One electron in N₃H₃²³⁺, with neighbouring nuclei 1.2 bohr apart

Nuclei of charges 7, 1, 7, 1, 7 and 1 are fixed in order round a regular hexagon of side 1.2 bohr. In atomic units and in the continuum, an electron has h = −∇²/2 − Σ Zₖ/rₖ. Bound its lowest level E.

Final and intermediate bounds are rounded outwards (lower ones down, upper ones up), with their coefficients rounded in the safe direction and distances between nuclei down. Gaps come from the printed bounds.

1. The united atom. With kinetic shares 7/24, 1/24, 7/24, 1/24, 7/24, 1/24, h is an average of atoms of charge 24, so E ≥ −24²/2 = −288.

2. A ball around each nucleus. For any vector field F, −∇² ≥ div F − F². Take F outward, of size Z(1 − x²) with x = r/a, in disjoint balls of radius a, and zero outside. In a ball that leaves the potential −W, with W ≤ Z²(1 − x²)²/2 + 2Zx/a + Σ Zₖ/(dₖ − ax), summed over the other nuclei at distances dₖ. That sum is convex, so it lies below its chord. The resulting quartic is convex for x ≥ 0.6, and below that x² − x⁴/2 ≥ 0.82x². Outside the balls the attraction is harmonic, so it peaks on a surface, where it's below W. Hence E ≥ −max W.
Nuclei 1, 3 and 5, a = 0.78: the chord runs from 2/1.2 + 14/2.078 + 1/2.4 ≤ 8.821 to 2/0.42 + 14/1.298 + 1/1.62 ≤ 16.17, so
W ≤ 33.321 + 25.30x − 49x² + 49x⁴/2 ≤ max(33.321 + 25.30²/(4·40.18), 34.121) ≤ 37.31.
Nuclei 2, 4 and 6, a = 0.42: the chord runs from 14/1.2 + 2/2.078 + 7/2.4 ≤ 15.55 to 14/0.78 + 2/1.658 + 7/1.98 ≤ 22.70, so
W ≤ 16.05 + 11.92x − x² + x⁴/2 ≤ max(16.05 + 0.6·11.92 − 0.36·0.82, 27.47) = 27.47.
So E ≥ −37.31.

3. A trial state. Put e^(−s) at nucleus 1, with s = 7r. Its kinetic energy is (1/2)·7², and its potential is 7·v(s), with v = 1/s − (1/s + 1)e^(−2s).
Charge 7 at the centre: v = 1.
Charge 2 at distance 1.2: s = 8.4 and v ≥ 0.11904.
Charge 14 at distance 1.2√3: s ≤ 14.550 and v ≥ 0.068728.
Charge 1 at distance 2.4: s = 16.8 and v ≥ 0.059523.
So E ≤ (1/2)·7² − 7·(7 + 2·0.11904 + 14·0.068728 + 0.059523) ≤ −33.31.

Result: −37.31 ≤ E ≤ −33.31. Relative to the trial state's total binding, 33.31, the gaps are 765% (united atom) and 12.0% (balls). The nuclei repel by 42/1.2 + 150/(1.2√3) + 21/2.4 ≥ 115.91, so the total is at least 78.6, above the −49/2 of separated nuclei.

Second case. Nuclei of charges 7, 1, 7, 1, 7 and 1 are fixed in order round a regular hexagon of side 1.65 bohr.

1. The united atom. As in the last case.

2. A ball around each nucleus.
Nuclei 1, 3 and 5, a = 1.0725: the chord runs from 2/1.65 + 14/2.857 + 1/3.3 ≤ 6.416 to 2/0.5775 + 14/1.7845 + 1/2.2275 ≤ 11.76, so
W ≤ 30.916 + 18.40x − 49x² + 49x⁴/2 ≤ max(30.916 + 18.40²/(4·40.18), 24.816) ≤ 33.03.
Nuclei 2, 4 and 6, a = 0.5775: the chord runs from 14/1.65 + 2/2.857 + 7/3.3 ≤ 11.31 to 14/1.0725 + 2/2.2795 + 7/2.7225 ≤ 16.51, so
W ≤ 11.81 + 8.664x − x² + x⁴/2 ≤ max(11.81 + 0.6·8.664 − 0.36·0.82, 19.974) ≤ 19.98.
So E ≥ −33.03.

3. A trial state. Put e^(−s) at nucleus 1, with s = 7r. Its kinetic energy is (1/2)·7², and its potential is 7·v(s), with v = 1/s − (1/s + 1)e^(−2s).
Charge 7 at the centre: v = 1.
Charge 2 at distance 1.65: s = 11.55 and v ≥ 0.086580.
Charge 14 at distance 1.65√3: s ≤ 20.006 and v ≥ 0.049985.
Charge 1 at distance 3.3: s = 23.1 and v ≥ 0.043290.
So E ≤ (1/2)·7² − 7·(7 + 2·0.086580 + 14·0.049985 + 0.043290) ≤ −30.91.

Result: −33.03 ≤ E ≤ −30.91. Relative to the trial state's total binding, 30.91, the gaps are 832% (united atom) and 6.9% (balls). The nuclei repel by 42/1.65 + 150/(1.65√3) + 21/3.3 ≥ 84.30, so the total is at least 51.27, above the −49/2 of separated nuclei.

Third case. Nuclei of charges 7, 1, 7, 1, 7 and 1 are fixed in order round a regular hexagon of side 2 bohr.

1. The united atom. As in the last case.

2. A ball around each nucleus.
Nuclei 1, 3 and 5, a = 1.3: the chord runs from 2/2 + 14/3.464 + 1/4 ≤ 5.292 to 2/0.7 + 14/2.164 + 1/2.7 ≤ 9.698, so
W ≤ 29.792 + 15.18x − 49x² + 49x⁴/2 ≤ max(29.792 + 15.18²/(4·40.18), 20.472) ≤ 31.23.
Nuclei 2, 4 and 6, a = 0.7: the chord runs from 14/2 + 2/3.464 + 7/4 ≤ 9.328 to 14/1.3 + 2/2.764 + 7/3.3 ≤ 13.62, so
W ≤ 9.828 + 7.150x − x² + x⁴/2 ≤ max(9.828 + 0.6·7.150 − 0.36·0.82, 16.478) ≤ 16.48.
So E ≥ −31.23.

3. A trial state. Put e^(−s) at nucleus 1, with s = 7r. Its kinetic energy is (1/2)·7², and its potential is 7·v(s), with v = 1/s − (1/s + 1)e^(−2s).
Charge 7 at the centre: v = 1.
Charge 2 at distance 2: s = 14 and v ≥ 0.071428.
Charge 14 at distance 2√3: s ≤ 24.249 and v ≥ 0.041238.
Charge 1 at distance 4: s = 28 and v ≥ 0.035714.
So E ≤ (1/2)·7² − 7·(7 + 2·0.071428 + 14·0.041238 + 0.035714) ≤ −29.79.

Result: −31.23 ≤ E ≤ −29.79. Relative to the trial state's total binding, 29.79, the gaps are 867% (united atom) and 4.8% (balls). The nuclei repel by 42/2 + 150/(2√3) + 21/4 ≥ 69.55, so the total is at least 38.32, above the −49/2 of separated nuclei.